Three lower bounds compared for a quartic single well

(a) A particle on the line has H = −d²/dx² + V with V = 9x⁴ − 4x³ + 2x (ħ²/2m = 1). E₀ is its lowest energy. Bound E₀ by a solvable potential, by a factorization and by Temple's inequality.
(b) As in (a), with V = 9x⁴ − 4x³ + 9x.

Bounds are rounded outwards (lower ones down, upper ones up). Gaps, percentages and ratios of misses come from the rounded numbers as printed.

(a) The harmonic potential V₀ = 4x² + x has levels eₙ = 2(2n + 1) − 1/16. Since
  V − V₀ + 9/16 = 9x⁴ − 4x³ − 4x² + x + 9/16 = 9(x² − 2x/9 − 1/4)² + x²/18 ≥ 0
min–max gives E₀ ≥ 31/16 − 9/16 = 11/8.

For real W(x), integrating ‖ψ′ + Wψ‖² by parts gives H = A†A + U, with A = d/dx + W and U = V + W′ − W². As A†A ≥ 0, E₀ ≥ inf U, and a number lies under U if the difference can be written with no negative term. With W = bx² + ax, U = (9 − b²)x⁴ − (2ab + 4)x³ − a²x² + (2b + 2)x + a, and inf U is largest near a = 1.97 and b = −0.987. For W = 2x − x²,
  W′ = 2 − 2x and W² = x⁴ − 4x³ + 4x²
  U = 8x⁴ − 4x² + 2
  U − 3/2 = 8x⁴ − 4x² + 1/2 = 8(x² − 1/4)² ≥ 0
so E₀ ≥ 3/2 = 1.5.

Let E₁ be the next level. The harmonic potential V₀ = 9x² has levels eₙ = 3(2n + 1). Since
  V − V₀ + 21/8 = 9x⁴ − 4x³ − 9x² + 2x + 21/8 = (x + 5/8)²[9(x − 61/72)² + 7/288] + (1/16)(x − 19/16)² + 1/256 ≥ 0
min–max gives E₁ ≥ 9 − 21/8 = 51/8. If E₁ ≥ ρ, then (H − E₀)(H − ρ) ≥ 0, so a state of mean energy η < ρ and variance σ² gives Temple's bounds η − σ²/(ρ − η) ≤ E₀ ≤ η.

For ψ = φ = e^(−3x²/2), (H − 2)ψ = (9x⁴ − 4x³ − 9x² + 2x + 1)φ. Averaging over the normalized φ², x is Gaussian with mean 0 and variance 1/6, so ⟨x⟩ = 0, ⟨x²⟩ = 1/6, ⟨x³⟩ = 0, ⟨x⁴⟩ = 1/12, ⟨x⁵⟩ = 0, ⟨x⁶⟩ = 5/72, ⟨x⁷⟩ = 0 and ⟨x⁸⟩ = 35/432. Then
  (ψ, (H − 2)ψ) = ⟨9x⁴ − 4x³ − 9x² + 2x + 1⟩ = 3/4 − 3/2 + 1 = 1/4
  ‖(H − 2)ψ‖² = ⟨81x⁸ − 72x⁷ − 146x⁶ + 108x⁵ + 83x⁴ − 44x³ − 14x² + 4x + 1⟩ = 105/16 − 365/36 + 83/12 − 7/3 + 1 = 289/144
so η = 2 + 1/4 = 9/4 and σ² = 289/144 − (1/4)² = 35/18. Thus E₀ ≥ 9/4 − (35/18)/(51/8 − 9/4) = 2113/1188 > 1.77.

So 1.77 ≤ E₀ ≤ 2.25, a gap of 18% of the zero-point energy (2.61). Numerically (uncertified) E₀ ≈ 2.190. On the same scale the lower bounds 1.37, 1.50 and 1.77 miss it by 31%, 26% and 16%, and the upper by 2.3%. Here Temple's inequality comes 0.69/0.42 ≈ 1.6 times closer than the factorization.

(b) The harmonic potential V₀ = 196x²/25 + 784x/125 has levels eₙ = (14/5)(2n + 1) − 784/625. Since
  V − V₀ + 73/30 = 9x⁴ − 4x³ − 196x²/25 + 341x/125 + 73/30 = (x + 3/5)²[9(x − 37/45)² + 3881/7650] + (3/34)(x + 62/75)² ≥ 0
min–max gives E₀ ≥ 966/625 − 73/30 = −3329/3750.

With W = kx² + bx + a, U = (9 − k²)x⁴ − (2bk + 4)x³ − (2ak + b²)x² + (−2ab + 2k + 9)x + b − a², and inf U is largest near a = 1.18, b = 2.02 and k = −2.24. For W = −2x² + 9x/4 + 5/4,
  W′ = 9/4 − 4x and W² = 4x⁴ − 9x³ + x²/16 + 45x/8 + 25/16
  U = 5x⁴ + 5x³ − x²/16 − 5x/8 + 11/16
  U − 11/20 = 5x⁴ + 5x³ − x²/16 − 5x/8 + 11/80 = 5(x² + x/2 − 3/20)² + (3/16)(x + 1/3)² + 1/240 ≥ 0
so E₀ ≥ 11/20 = 0.55.

The harmonic potential V₀ = 9x² + 6x has levels eₙ = 3(2n + 1) − 1. Since
  V − V₀ + 13/4 = 9x⁴ − 4x³ − 9x² + 3x + 13/4 = 9(x² − 2x/9 − 7/12)² + (19/18)(x + 6/19)² + 25/304 ≥ 0
min–max gives E₁ ≥ 8 − 13/4 = 19/4.

For ψ = φ = e^(−9(x + 1/3)²/4), (H − 1)ψ = (9x⁴ − 4x³ − 81x²/4 − 9x/2 + 5/4)φ. Averaging over the normalized φ², x is Gaussian with mean −1/3 and variance 1/9, so ⟨x⟩ = −1/3, ⟨x²⟩ = 2/9, ⟨x³⟩ = −4/27, ⟨x⁴⟩ = 10/81, ⟨x⁵⟩ = −26/243, ⟨x⁶⟩ = 76/729, ⟨x⁷⟩ = −232/2187 and ⟨x⁸⟩ = 764/6561. Then
  (ψ, (H − 1)ψ) = ⟨9x⁴ − 4x³ − 81x²/4 − 9x/2 + 5/4⟩ = 10/9 + 16/27 − 9/2 + 3/2 + 5/4 = −5/108
  ‖(H − 1)ψ‖² = ⟨81x⁸ − 72x⁷ − 697x⁶/2 + 81x⁵ + 7497x⁴/16 + 689x³/4 − 243x²/8 − 45x/4 + 25/16⟩ = 764/81 + 1856/243 − 26486/729 − 26/3 + 4165/72 − 689/27 − 27/4 + 15/4 + 25/16 = 34555/11664
so η = 1 − 5/108 = 103/108 and σ² = 34555/11664 − (5/108)² = 5755/1944. Thus E₀ ≥ 103/108 − (5755/1944)/(19/4 − 103/108) = 385/2214 > 0.17.

So 0.55 ≤ E₀ ≤ 0.96, a gap of 9.6% of the zero-point energy (4.28). Numerically (uncertified) E₀ ≈ 0.816. On the same scale the lower bounds −0.89, 0.55 and 0.17 miss it by 40%, 6.2% and 15%, and the upper by 3.4%. Here the factorization comes 0.646/0.266 ≈ 2.4 times closer than Temple's inequality.